Bounds on ground-state correlations in the Hubbard model with exchange on a two-dimensional net with hexagons and four sites per cell at n = 1

Spin-½ electrons move on an infinite two-dimensional lattice with sites A, B, C and D in each cell. Each cell's bonds, with the far end's cell offset in brackets, are of three types:
  α: A–D, A–D(1,1)
  β: B–C, C–B(1,1)
  γ: B–D, A–B(1,0)
Coordination numbers are 3 for A and D, 4 for B, and 2 for C.

  H = Σ_bonds [−t T_ij + J S_i·S_j] + Σ_sites (U/2) q_i²,

with T_ij = Σ_σ (c†_iσ c_jσ + h.c.), q_i = n_i − 1 and S_i the spin at i. Here t = 1, J = 0.4 and U = 8. There is n = 1 electron per site, and e is the ground-state energy per site. What can be proved about ⟨q(C00)²⟩ and ⟨S(A00)·S(B10)⟩ and about other local means, in any ground state averaged over the translations and point symmetries of H? Sites are named by position, so B10 is site B of cell (1,0).

Bounds and proved ranges are rounded outwards (lower ends down, upper ends up). Percentages and ratios come from the printed numbers.

Averaging also over spin rotations and the particle–hole symmetry changes none of the means bounded here. The state's expectation values (moments) have the given density, and obey four more kinds of constraint. Minimizing and maximizing a mean over all symmetric moments that do so is a semidefinite program, whose dual certifies the range.

Positivity: ⟨O†O⟩ ≥ 0 for every O on one bond, and for all linear combinations of the following. Operators are taken from windows: those of radius 0 to 2, counted in bonds, around the sites A00 B10 hold 2, 7 and 15 sites. The largest supplies c_i; b_i. That of radius 1 supplies S_i; {n_i, n_i²}; c_i c_i; c†_i c_j; c_i c_j; q_i c_j; S_i c_j; c†_i c_j c_j; S_i S_j; S_i c_l; S_i b_j. Here a pair i, j is a bond; l is two bonds from i; b_iσ = (2n_i,−σ − 1)c_iσ. Adjoints and all spin components are included. Positivity is also imposed for all O on the sites B00 C00 B11, C00 B11 C11, A00 B10 C10, A00 D00 D11, A00 B00 D00 and A00 B10 D10. These involve 835 moments and give e ≥ −0.687.

Energy: a ground state lies below every trial state. Uncorrelated sites, filled at random so as to minimize just the on-site terms, have energy 0. A Hartree–Fock state in a doubled cell (local spins up to 0.47, hardly any net spin) gives e ≤ −0.498. Separate strips holding 11/12 of the bonds, in matrix-product states of bond dimension 120, give e ≤ −0.568. So the moments' energy is held below −0.568.

Stationarity: ⟨[H, O]⟩ = 0 for every number-conserving O. A search among O of low degree gave 13 independent equations with no new moments, raising the bound to −0.686.

Stability: the state is a ground state of H − μN for some chemical potential μ, so ⟨O†[H − μN, O]⟩ ≥ 0. This is imposed for linear combinations of one-site operators from the window of radius 1. Particle–hole symmetry allows μ = 0, so they may add or remove particles. For Hermitian O it is the sum rule ⟨[O, [H, O]]⟩ ≥ 0:
  O = q(C00) gives 2⟨T(B00,C00)⟩ ≥ 0;
  O = Sᶻ(C00) gives 0.5⟨T(B00,C00)⟩ − (8/15)⟨S(B00)·S(C00)⟩ ≥ 0.

The table has the proved ranges as constraints are added, and then as some are weakened again.
constraints | ⟨q(C00)²⟩ | ⟨S(A00)·S(B10)⟩ | seconds
single bonds and energy | 0.000 to 0.950 | −0.750 to 0.249 | 0.1
positivity and energy | 0.001 to 0.248 | −0.462 to 0.108 | 3
+ stationarity | 0.018 to 0.211 | −0.446 to 0.106 | 4
+ stability | 0.018 to 0.178 | −0.446 to 0.106 | 4
all four, with the mean-field ceiling −0.498 | 0.008 to 0.194 | −0.458 to 0.187 | 4
no energy ceiling | 0.003 to 0.200 | −0.464 to 0.233 | 5
no energy ceiling and no stability | 0.000 to 1.000 | −0.469 to 0.250 | 3
For ⟨q(C00)²⟩, stationarity narrows the range by 22%, and stability then narrows it by 17%. With no ceiling it is 1.2 times as wide, and there stability cuts 80% of the range. For ⟨S(A00)·S(B10)⟩, stationarity narrows the range by 3.2%. With no ceiling it is 1.3 times as wide.

With all constraints, and P_ij = c†_i↑ c†_i↓ c_j↓ c_j↑ + h.c., the proved ranges are these, beside uncertified values.
mean | bonds apart | proved range | best trial state | mean field
⟨q(C00)²⟩ | 0 | 0.018 to 0.178 | 0.057 | 0.054
⟨q(B00)²⟩ | 0 | 0.061 to 0.246 | 0.091 | 0.103
⟨q(A00)²⟩ | 0 | 0.047 to 0.205 | 0.075 | 0.079
⟨T(A00,B10)⟩ | 1 | 0.122 to 0.818 | 0.355 | 0.443
⟨T(A00,D00)⟩ | 1 | 0.271 to 0.867 | 0.513 | 0.456
⟨T(B00,C00)⟩ | 1 | 0.204 to 0.863 | 0.509 | 0.455
⟨S(A00)·S(B10)⟩ | 1 | −0.446 to 0.106 | −0.205 | −0.223
⟨S(B00)·S(C00)⟩ | 1 | −0.459 to 0.005 | −0.340 | −0.230
⟨S(A00)·S(D00)⟩ | 1 | −0.461 to −0.068 | −0.343 | −0.230
⟨S(C00)·S(C11)⟩ | 2 | −0.697 to 0.243 | 0.180 | 0.223
⟨q(B00) q(C00)⟩ | 1 | −0.087 to 0.020 | −0.025 | −0.026
⟨q(A00) q(D00)⟩ | 1 | −0.085 to 0.025 | −0.026 | −0.026
⟨q(A00) q(B10)⟩ | 1 | −0.086 to 0.039 | −0.017 | −0.024
⟨q(C00) q(C11)⟩ | 2 | −0.103 to 0.087 | −0.001 | −0.0004
⟨q(A00) q(C10)⟩ | 2 | −0.062 to 0.060 | −0.001 | −0.0003
⟨P(B00,C00)⟩ | 1 | −0.013 to 0.072 | 0.025 | 0.026

The sign of the spin correlation is antiferromagnetic for ⟨S(A00)·S(D00)⟩, and left open for ⟨S(A00)·S(B10)⟩, ⟨S(B00)·S(C00)⟩ and ⟨S(C00)·S(C11)⟩. The ranges exclude none of the mean-field values. The energy itself is known to 21% of the 0.568 gained over the uncorrelated sites: −0.686 ≤ e ≤ −0.568.